Flux 0 or π in the spinless t–V model on a chain with triangles, pentagons and five sites per cell

Spinless fermions move on an infinite one-dimensional lattice with sites A, B, C, D and E in each cell. Each cell's bonds, with the far end's cell offset in brackets, are of four types:
  α: A–B, E–D(1)
  β: B–C, C–D
  γ: B–D
  δ: C–E, C–A(1)
Coordination numbers are 2 for A and E, 3 for B and D, and 4 for C.

  H = Σ_bonds [−t T_ij + V n_i n_j],

with T_ij = c†_i c_j + h.c. and n_i = c†_i c_i. Here t = 1 and V = 2. In a second model t has the opposite sign on C–A(1), in every cell. Which has the lower ground-state energy per site e, at n = 1/10, 1/5, 2/5, 3/5 and 4/5 fermions per site?

Bounds are rounded outwards (lower ones down, upper ones up). Gaps come from the printed numbers.

Only the product of signs around a ring matters. The mean diagonal element of the k-th power of the matrix −t_ij sums closed walks of k steps. For k = 2 to 7 it is 2.8, −1.2, 14, −16, 85.6 and −148.4 in the first model, and 2.8, −1.2, 14, −12, 80.8 and −98 in the second, so rings of five sites tell them apart.

Lower bounds come from Anderson's argument. In a symmetry-averaged state equivalent terms have equal means, so one cell of H − μ Σ n_i has the same mean as any cluster operator h with the same total coefficient for each type of term. That mean is at least the lowest level of h over all particle numbers. The equivalent sites are A ~ E and B ~ D. In the second model the symmetries may change signs of c, so within a type a hopping on a reversed bond counts with a minus sign. The coefficients are optimized on the sites C0 E0 A1 B1 C1 D1, and then on B0 C0 D0 E0 A1 B1 C1 D1 E1 A2 B2 C2 D2, in 2 s a point. Sites are named by position, so B1 is site B of cell 1. Upper bounds are from matrix-product states of bond dimension up to 56. The gap between the two is given relative to the energy that the upper bound gains over uncorrelated sites, filled at random.

For the first model at n = 2/5, with sites numbered from 1 as listed, the coefficients on six sites, at μ = 0.87, round to
  h = −2(T_26 + T_34)/2 − 2(T_45 + T_56)/2 − T_46 − 2(T_12 + T_13)/2 + 4(n_2 n_6 + n_3 n_4)/2 + 4(n_4 n_5 + n_5 n_6)/2 + 2 n_4 n_6 + 4(n_1 n_2 + n_1 n_3)/2 − 1.74(n_2 + n_3)/2 − 1.74(n_4 + n_6)/2 − 0.47 n_1 − 0.4 n_5.
With 0, 1, 2, … fermions the lowest levels are about 0.00, −3.21, −4.650, −4.644, −1.58, 3.22, 9.65. The proved minimum gives e ≥ [−4.6501 + 0.87 × 2]/5 ≥ −0.5821. A separate certificate, not shown, has less rounded coefficients, and its own minimum over all particle numbers gives −0.5816.

For the second, the coefficients on six sites, at μ = 1.52, round to
  h = −T_26 − T_34 − T_45 − T_56 − T_46 − T_12 + T_13 + 2 n_2 n_6 + 2 n_3 n_4 + 2 n_4 n_5 + 2 n_5 n_6 + 2 n_4 n_6 + 2 n_1 n_2 + 2 n_1 n_3 − 1.52 n_2 − 1.52 n_3 − 1.52 n_4 − 1.52 n_6 − 0.89 n_1 − 0.63 n_5.
The levels are about 0.00, −3.65, −6.177, −6.178, −3.37, 0.54, 6.40. The proved minimum gives e ≥ [−6.1782 + 1.52 × 2]/5 ≥ −0.6277. A separate certificate with less rounded coefficients gives −0.6275.

The table's other lower bounds, including all those on 13 sites, come from separate certificates that are not shown. Unless stated otherwise, what follows uses the better lower bound in each row.
n | model | lower bound, 6 sites | lower bound, 13 sites | upper bound | uncorrelated sites | gap
1/10 | first | −0.2936 | −0.2855 | −0.2814 | 0.0280 | 1.3%
1/10 | second | −0.2570 | −0.2570 | −0.2569 | 0.0280 | 0.035%
1/5 | first | −0.5283 | −0.4974 | −0.4938 | 0.1120 | 0.59%
1/5 | second | −0.5011 | −0.4978 | −0.4977 | 0.1120 | 0.016%
2/5 | first | −0.5816 | −0.4825 | −0.4708 | 0.4480 | 1.3%
2/5 | second | −0.6275 | −0.5475 | −0.5471 | 0.4480 | 0.040%
3/5 | first | −0.1361 | −0.0813 | −0.0803 | 1.0080 | 0.092%
3/5 | second | −0.1131 | −0.0597 | −0.0589 | 1.0080 | 0.075%
4/5 | first | 1.0092 | 1.0127 | 1.0128 | 1.7920 | 0.013%
4/5 | second | 1.0103 | 1.0104 | 1.0106 | 1.7920 | 0.026%

The second energy minus the first lies, at
  n = 1/10: between −0.2570 + 0.2814 = 0.0244 and −0.2569 + 0.2855 = 0.0286, so the first model is lower.
  n = 1/5: between −0.4978 + 0.4938 = −0.004 and −0.4977 + 0.4974 = −0.0003, so the second model is lower.
  n = 2/5: between −0.5475 + 0.4708 = −0.0767 and −0.5471 + 0.4825 = −0.0646, so the second model is lower.
  n = 3/5: between −0.0597 + 0.0803 = 0.0206 and −0.0589 + 0.0813 = 0.0224, so the first model is lower.
  n = 4/5: between 1.0104 − 1.0128 = −0.0024 and 1.0106 − 1.0127 = −0.0021, so the second model is lower.
The 6-site bounds already decide n = 1/10. By continuity the two energies cross between n = 1/10 and 1/5, and between n = 2/5 and 3/5, and between n = 3/5 and 4/5.